Ground-state bootstrap of a soft mode with two components

On the whole of ℝ², with ħ = 1, H = ½(p_x² + p_y²) + V and
  V = −2(x² + y²) + 0.5(x² + y²)² + 0.25x²y² + 0.25(x² + y²)³ − (x³ − 3xy²) + 2xy.
Bound the ground energy E₀ on both sides.

Bounds, including derived ones, are rounded outwards (lower ones down, upper ones up). Widths, growth factors and percentages come from the printed numbers.

Expanded, V = 0.25x⁶ + 0.75x⁴y² + 0.75x²y⁴ + 0.25y⁶ + 0.5x⁴ + 1.25x²y² + 0.5y⁴ − x³ + 3xy² − 2x² + 2xy − 2y². The partial derivatives of V are
  V_x = 1.5x⁵ + 3x³y² + 1.5xy⁴ + 2x³ + 2.5xy² − 3x² + 3y² − 4x + 2y
  V_y = 1.5x⁴y + 3x²y³ + 1.5y⁵ + 2.5x²y + 2y³ + 6xy + 2x − 4y
Stationarity, ⟨[H, O]⟩ = 0, gives
  O = xp_x: ⟨p_x²⟩ = 1.5⟨x⁶⟩ + 3⟨x⁴y²⟩ + 1.5⟨x²y⁴⟩ + 2⟨x⁴⟩ + 2.5⟨x²y²⟩ − 3⟨x³⟩ + 3⟨xy²⟩ − 4⟨x²⟩ + 2⟨xy⟩
  O = yp_y: ⟨p_y²⟩ = 1.5⟨x⁴y²⟩ + 3⟨x²y⁴⟩ + 1.5⟨y⁶⟩ + 2.5⟨x²y²⟩ + 2⟨y⁴⟩ + 6⟨xy²⟩ + 2⟨xy⟩ − 4⟨y²⟩
  O = p_x: 1.5⟨x⁵⟩ + 3⟨x³y²⟩ + 1.5⟨xy⁴⟩ + 2⟨x³⟩ + 2.5⟨xy²⟩ − 3⟨x²⟩ + 3⟨y²⟩ − 4⟨x⟩ + 2⟨y⟩ = 0
  O = p_y: 1.5⟨x⁴y⟩ + 3⟨x²y³⟩ + 1.5⟨y⁵⟩ + 2.5⟨x²y⟩ + 2⟨y³⟩ + 6⟨xy⟩ + 2⟨x⟩ − 4⟨y⟩ = 0
So E₀ = ⟨ε⟩, with ε = x⁶ + 3x⁴y² + 3x²y⁴ + y⁶ + 1.5x⁴ + 3.75x²y² + 1.5y⁴ − 2.5x³ + 7.5xy² − 4x² + 4xy − 4y².

Every state has ⟨O†O⟩ ≥ 0, and the ground state also has ⟨O†[H, O]⟩ ≥ 0, as O cannot lower its energy. For O = ∂_x + W, with a polynomial W, these are ⟨P⟩ ≥ 0 and ⟨N⟩ ≥ 0, where
  P = xV_x + W² − W_x, N = ½V_xx − 2WV_x + 0.5|∇W|², and likewise in the other variables.

From below:
  O = ∂_x + 0.19 + 0.25x + 0.49y − 0.58x² + 0.27xy + 0.37y² + 0.58x³ − 0.07x²y + 0.76xy² + 0.07y³: P₁ = 1.8364x⁶ − 0.0812x⁵y + 3.8865x⁴y² − 0.0252x³y³ + 2.0678x²y⁴ + 0.1064xy⁵ + 0.0049y⁶ − 0.6728x⁵ + 0.3944x⁴y − 0.4902x³y² + 0.2774x²y³ + 0.6002xy⁴ + 0.0518y⁵ + 2.6264x⁴ + 0.2202x³y + 2.4551x²y² + 0.9796xy³ + 0.2055y⁴ − 3.0696x³ − 0.46x²y + 3.7384xy² + 0.3892y³ − 5.8979x² + 2.4876xy − 0.3793y² + 1.255x − 0.0838y − 0.2139
  O = ∂_y − 0.64 + 0.63x + 0.49y + 0.18x² + 1.3xy + 0.47y² + 0.07x³ + 0.47x²y − 0.59xy² + 0.44y³: P₂ = 0.0049x⁶ + 0.0658x⁵y + 1.6383x⁴y² − 0.493x³y³ + 3.7617x²y⁴ − 0.5192xy⁵ + 1.6936y⁶ + 0.0252x⁵ + 0.3512x⁴y + 1.0754x³y² − 0.9338x²y³ + 0.5894xy⁴ + 0.4136y⁵ + 0.1206x⁴ + 1.1288x³y + 4.0764x²y² + 1.1982xy³ + 2.6521y⁴ + 0.1372x³ + 1.2128x²y + 8.6214xy² − 0.1026y³ − 0.3035x² + 2.1334xy − 5.6815y² − 2.1064x − 1.5672y − 0.0804
  ε − 0.5P₁ − 0.5P₂ = 0.07935x⁶ + 0.0077x⁵y + 0.2376x⁴y² + 0.2591x³y³ + 0.08525x²y⁴ + 0.2064xy⁵ + 0.15075y⁶ + 0.3238x⁵ − 0.3728x⁴y − 0.2926x³y² + 0.3282x²y³ − 0.5948xy⁴ − 0.2327y⁵ + 0.1265x⁴ − 0.6745x³y + 0.48425x²y² − 1.0889xy³ + 0.0712y⁴ − 1.0338x³ − 0.3764x²y + 1.3201xy² − 0.1433y³ − 0.8993x² + 1.6895xy − 0.9696y² + 0.4257x + 0.8255y + 0.14715
This is −1.2 plus a sum of squares, whose exact Gram matrix has size 10.
Hence E₀ ≥ −1.2.

From above:
  O = ∂_x + 3x + 0.58y − 0.06xy − 0.08y² − 0.17x²y − 0.17xy² − 0.15y³: N₃ = 0.51x⁷y + 0.51x⁶y² + 1.47x⁵y³ + 1.02x⁴y⁴ + 1.41x³y⁵ + 0.51x²y⁶ + 0.45xy⁷ + 0.18x⁶y + 0.24x⁵y² + 0.36x⁴y³ + 0.48x³y⁴ + 0.18x²y⁵ + 0.24xy⁶ − 9x⁶ − 1.06x⁵y − 17.32x⁴y² − 2.03x³y³ − 8.15x²y⁴ − 0.99xy⁵ − 0.78x⁴y − 0.7x³y² + 0.42x²y³ + 1.42xy⁴ + 0.9y⁵ − 8.23555x⁴ − 3.9822x³y − 11.4679x²y² − 2.8492xy³ + 1.9457y⁴ + 18.0102x³ + 3.0476x²y − 18.2982xy² − 3.0778y³ + 26.9032x² − 8.5676xy − 1.8264y² − 3.0348x − 0.2728y + 2.6682
  O = ∂_y − 0.25x + 3.1y + 0.06x² + 0.08xy + 0.17x³ + 0.17x²y + 0.15xy²: N₄ = −0.51x⁷y − 0.51x⁶y² − 1.47x⁵y³ − 1.02x⁴y⁴ − 1.41x³y⁵ − 0.51x²y⁶ − 0.45xy⁷ − 0.18x⁶y − 0.24x⁵y² − 0.36x⁴y³ − 0.48x³y⁴ − 0.18x²y⁵ − 0.24xy⁶ − 0.1x⁵y − 10.15x⁴y² + 0.07x³y³ − 19.28x²y⁴ + 0.15xy⁵ − 9.3y⁶ − 2.34x⁴y − 2.44x³y² − 2.04x²y³ − 0.32xy⁴ + 0.2145x⁴ + 1.4344x³y − 11.0207x²y² + 2.251xy³ − 8.63875y⁴ − 0.1652x³ + 3.2656x²y − 36.5148xy² + 0.012y³ + 2.6599x² − 13.5454xy + 27.7657y² + 3.218x − 0.02y + 2.83625
  −ε − 0.13N₃ − 0.13N₄ − 0.02V_x + 0.01V_y = 0.17x⁶ + 0.1508x⁵y + 0.5711x⁴y² + 0.2548x³y³ + 0.5659x²y⁴ + 0.1092xy⁵ + 0.209y⁶ − 0.03x⁵ + 0.4206x⁴y + 0.3482x³y² + 0.2406x²y³ − 0.173xy⁴ − 0.102y⁵ − 0.4572635x⁴ + 0.331214x³y − 0.826482x²y² + 0.077766xy³ − 0.6299035y⁴ + 0.14015x³ − 0.795716x²y − 0.42431xy² + 0.418554y³ + 0.216797x² − 1.06531xy + 0.567891y² + 0.076184x − 0.041936y − 0.7155785
This is −1.2 plus a sum of squares, whose exact Gram matrix has size 9.
Hence E₀ ≤ 1.2.

Give weight 1 to x and y and weight 3 to each momentum. Both conditions, for all O up to a total weight, and stationarity, for products of two such O, form a semidefinite program in the moments. Its least and greatest ⟨H⟩ bound E₀, and its duals are checked exactly. The width between the bounds is relative to the zero-point energy, E₀ − min V ≈ 3.96.

constraints | free moments | lower | upper | width | seconds
⟨V⟩ with position moments only | 27 | −4.4178 | none | — | 0.01
weight 3, without ⟨O†[H, O]⟩ ≥ 0 | 24 | −1.16 | none | — | 0.02
weight 3 (12 operators) | 33 | −1.16 | 0.73 | 0.48 | 0.05
weight 4 (21 operators) | 60 | −0.512 | 0.18 | 0.17 | 0.2
weight 5 (33 operators) | 94 | −0.470 | −0.01 | 0.12 | 1
weight 6 (51 operators) | 126 | −0.453343 | −0.362 | 0.023 | 4
weight 7 (75 operators) | 177 | −0.45328288 | −0.453267 | 4.0×10⁻⁶ | 19
weight 8 (105 operators) | 240 | −0.45328205 | −0.45328201 | 1.0×10⁻⁸ | 58

Trial states give E₀ ≤ −0.357 (Hartree product) and E₀ ≤ −0.45328203 (44 oscillator states a variable). The bootstrap's upper bound passes the first at weight 6.

With constraints left out at weight 5, each bound's distance from the opposite end of the best interval, [−0.45328205, −0.45328203], grows by the factor in brackets:

restriction | lower | upper
no O above weight 3 mixes variables | −0.62 (×10) | 0.38 (×1.9)
⟨O†[H, O]⟩ ≥ 0 only to weight 4, stationarity kept | −0.485 (×1.9) | 0.01 (×1.0)
⟨O†O⟩ only to weight 4 | −0.482 (×1.7) | 0.09 (×1.2)
no O of weight 5 acts on x | −0.500 (×2.8) | 0.11 (×1.3)
no O of weight 5 acts on y | −0.504 (×3.0) | 0.11 (×1.3)

The same constraints bound other means. The further columns are uncertified.

mean of | certified at weight 5 | a loose optimum at weight 3, without ⟨O†[H, O]⟩ ≥ 0 | Hartree product state
x | [−0.6, 0.5] | 0.022 | −0.59
y | [−0.16, 0.80] | 0.17 | 0.82
x² | [0.46, 0.74] | 0.75 | 0.49
y² | [0.35, 0.88] | 0.77 | 0.88
xy | [−0.49, −0.13] | −0.30 | −0.48
x⁴ | [0.44, 1.02] | 0.90 | 0.45
p_x² | [0.87, 1.71] | 1.10 | 1.77

The variance of x is at least 0.1, so the dipole sum rule makes its polarizability at least 4 × 0.1² ≥ 0.040. A Gaussian with variances 0.13 and 0.14, centred at (−0.6, 0.88), gives E₀ ≤ −0.200, above the best upper bound by 6.4% of the zero-point energy. The harmonic approximation min V + ½Σω, with min V ≈ −4.418 and ω ≈ 3.91, 5.22, gives 0.147, which is provably too high.